Casimir bounds for Fe₆Mn₂ as a singly bridged double cubane

Sites 1, 2, 3, 6, 7, 8 are Fe³⁺ (s = 5/2); sites 4, 5 are Mn³⁺ (s = 2). H = Σ J Sᵢ·Sⱼ over 13 bonds (model values, cm⁻¹):
J = 50 on 1–2, 1–3, 2–3, 6–7, 6–8, 7–8
J = 20 on 1–4, 2–4, 3–4, 5–6, 5–7, 5–8
J = 10 on 4–5
Bound E₀, the lowest of its 1,166,400 energies, by splitting H into solvable pieces.

Bounds are rounded outwards (lower ones down, upper ones up). Gaps, the slack and its shares come from the printed numbers.

If H is a sum of pieces, E₀ is at least the sum of their lowest eigenvalues. S(A) sums the spins on the sites A, so S(A)² = Σ s(s+1) + 2Σ Sᵢ·Sⱼ. Two such spins of sizes a and b, coupled to c (written a ⊗ b → c), have S(A)·S(B) = [c(c+1) − a(a+1) − b(b+1)]/2. Images are under the 72 symmetries generated by (2 3), (7 8), (6 7), (1 2) and (1 6)(2 7)(3 8)(4 5).

Minimizing each bond, E₀ ≥ −6×50×(5/2)×(5/2 + 1) − 6×20×2×(5/2 + 1) − 10×2×(2 + 1) = −3525. That would need S₄·S(1,2,3,5) = −3×7 − 6 = −27, below its minimum −21.

A star is a site with some of its neighbours. A linear program shares the couplings among stars:
  20 S₁·S(2,3,4) ≥ −20×(5/2)×(7 + 1) = −400; likewise S₂·S(1,3,4), S₃·S(1,2,4), S₆·S(5,7,8), S₇·S(5,6,8) and S₈·S(5,6,7)
  5 S₁·S(2,3) ≥ −5×(5/2)×(5 + 1) = −75; likewise S₂·S(1,3), S₃·S(1,2), S₆·S(7,8), S₇·S(6,8) and S₈·S(6,7)
  10 S₄·S₅ ≥ −10×2×(2 + 1) = −60
Pairs in several pieces get their full J: 2×20 + 2×5 = 50 on 1–2 (and pairs equivalent by symmetry). So E₀ ≥ −6×400 − 6×75 − 60 = −2910. No weights do better: ⟨Sᵢ·Sⱼ⟩ = −7.5 on 1–2, 1–3, 2–3, 6–7, 6–8, 7–8; −5 on 1–4, 2–4, 3–4, 5–6, 5–7, 5–8; −6 on 4–5 obeys all such inequalities at this energy. But it makes S(1,2,3,4)² = 32.25 + 2×(−3×7.5 − 3×5) = −42.75, below its minimum 0.75.

Adding triangles and tetrahedra:
  10 S(1,2,3,4)² ≥ 10×(1/2)×(3/2) = 7.5; likewise S(5,6,7,8)²
  15 S(1,2,3)² ≥ 15×(1/2)×(3/2) = 11.25; likewise S(6,7,8)²
  10 S₄·S₅ ≥ −10×2×(2 + 1) = −60
Pairs in several pieces get their full J: 30 + 20 = 50 on 1–2 (and pairs equivalent by symmetry). Subtract the squares' s(s+1) terms, 150×8.75 + 20×6 = 1432.5. So E₀ ≥ 2×7.5 + 2×11.25 − 60 − 1432.5 = −1455. Bicliques such as S(1,2)·S(3,4) gain nothing.

S(A)², S(B)² and S(A)·S(B) commute, so mixed pieces are solvable too, bonded or not:
  2.5 S(1…5)² ≥ 2.5×(1/2)×(3/2) = 1.875; likewise S(4…8)²
  15 S₄·S(1,2,3) + 15 S(1,2,3)² is least at 2 ⊗ 3/2 → 1/2: 15×(−4.5) + 15×3.75 = −11.25 [2 images]
  −5 S₄·S(6,7,8) + 7.5 S(6,7,8)² is least at 2 ⊗ 1/2 → 5/2: −5×1 + 7.5×0.75 = 0.625 [2 images]
Pairs in several pieces get their full J: 30 + 15 + 5 = 50 on 1–2; 15 + 5 = 20 on 1–4; 5 − 5 = 0 on 1–5; 2×5 = 10 on 4–5 (and pairs equivalent by symmetry). Subtract the squares' s(s+1) terms, 150×8.75 + 10×6 = 1372.5. So E₀ ≥ 2×1.875 − 2×11.25 + 2×0.625 − 1372.5 = −1390.

Any state's mean energy bounds E₀ from above. A collinear state with 2, 3, 5, 6 down frustrates 1–4, 2–3, 5–6, 7–8 and gives −4×312.5 − 4×100 − 40 + 2×100 + 2×312.5 = −865. In a coupled state Sᵢ acts as gᵢS(A) (projection theorem), with g = 1 at first. Joining A to B adds the energy K times the product S(A)·S(B), where K = Σ J gᵢgⱼ over the bonds between them:
  S₂ with S₃, 5/2 ⊗ 5/2 → 2: product (6 − 8.75 − 8.75)/2 = −5.75, K = 50, energy −287.5; g scales by 1/2 and 1/2.
  S₁ with S(2,3), 5/2 ⊗ 2 → 1/2: product (0.75 − 8.75 − 6)/2 = −7, K = 2×50×(1/2) = 50, energy −350; g scales by (8.75 − 7)/0.75 = 7/3 and −4/3.
  S(1,2,3) with S₄, 1/2 ⊗ 2 → 3/2: product (3.75 − 0.75 − 6)/2 = −1.5, K = 20×(7/3) + 2×20×(−2/3) = 20, energy −30; g scales by (0.75 − 1.5)/3.75 = −1/5 and 6/5.
  S₇ with S₈, 5/2 ⊗ 5/2 → 2: product (6 − 8.75 − 8.75)/2 = −5.75, K = 50, energy −287.5; g scales by 1/2 and 1/2.
  S₆ with S(7,8), 5/2 ⊗ 2 → 1/2: product (0.75 − 8.75 − 6)/2 = −7, K = 2×50×(1/2) = 50, energy −350; g scales by (8.75 − 7)/0.75 = 7/3 and −4/3.
  S(1,2,3,4) with S₅, 3/2 ⊗ 2 → 1/2: product (0.75 − 3.75 − 6)/2 = −4.5, K = 10×(6/5) = 12, energy −54; g scales by (3.75 − 4.5)/0.75 = −1 and 2.
  S(1…5) with S(6,7,8), 1/2 ⊗ 1/2 → 0: product (0 − 0.75 − 0.75)/2 = −0.75, K = 20×2×(7/3) + 2×20×(−2/3)×2 = 40, energy −30.
So E₀ ≤ −2×287.5 − 2×350 − 2×30 − 54 = −1389, with S = 0.

method | certified E₀ | relative gap to −1389.244
13 bonds | ≥ −3525.0 | 154%
+ 46 stars | ≥ −2910.0 | 109%
+ 10 triangles and tetrahedra | ≥ −1455.0 | 4.7%
+ 6 bicliques | ≥ −1455.0 | 4.7%
6 pieces as above | ≥ −1390.0 | 0.054%
SDP, ⟨O†O⟩ ≥ 0 for O linear in the spins (5 moments, <0.1 s) | ≥ −1420.6 | 2.3%
SDP, O quadratic (37 moments, <0.1 s) | ≥ −1389.63 | 0.028%
collinear | ≤ −865.0 | 38%
coupled | ≤ −1389.0 | 0.018%
matrix-product state (4 multiplets kept, S = 0, 0.8 s) | ≤ −1389.244 | 0

Uncertified ⟨Sᵢ·Sⱼ⟩, averaged over images, in the matrix-product state (coupled state in brackets): −4.25 (−4.25) on 1–2, −0.50 (−0.50) on 1–4, −5.45 (−5.40) on 4–5. The last split's slack, −1389.244 + 1390 = 0.756, divides among its pieces by how far their means in that state (from unrounded correlations) exceed their minima:
piece | mean | minimum | share with images
−5 S₄·S(6,7,8) + 7.5 S(6,7,8)² | 0.91 | 0.625 | 75%
15 S₄·S(1,2,3) + 15 S(1,2,3)² | −11.157 | −11.25 | 25%
2.5 S(1…5)² | 1.875 | 1.875 | 0%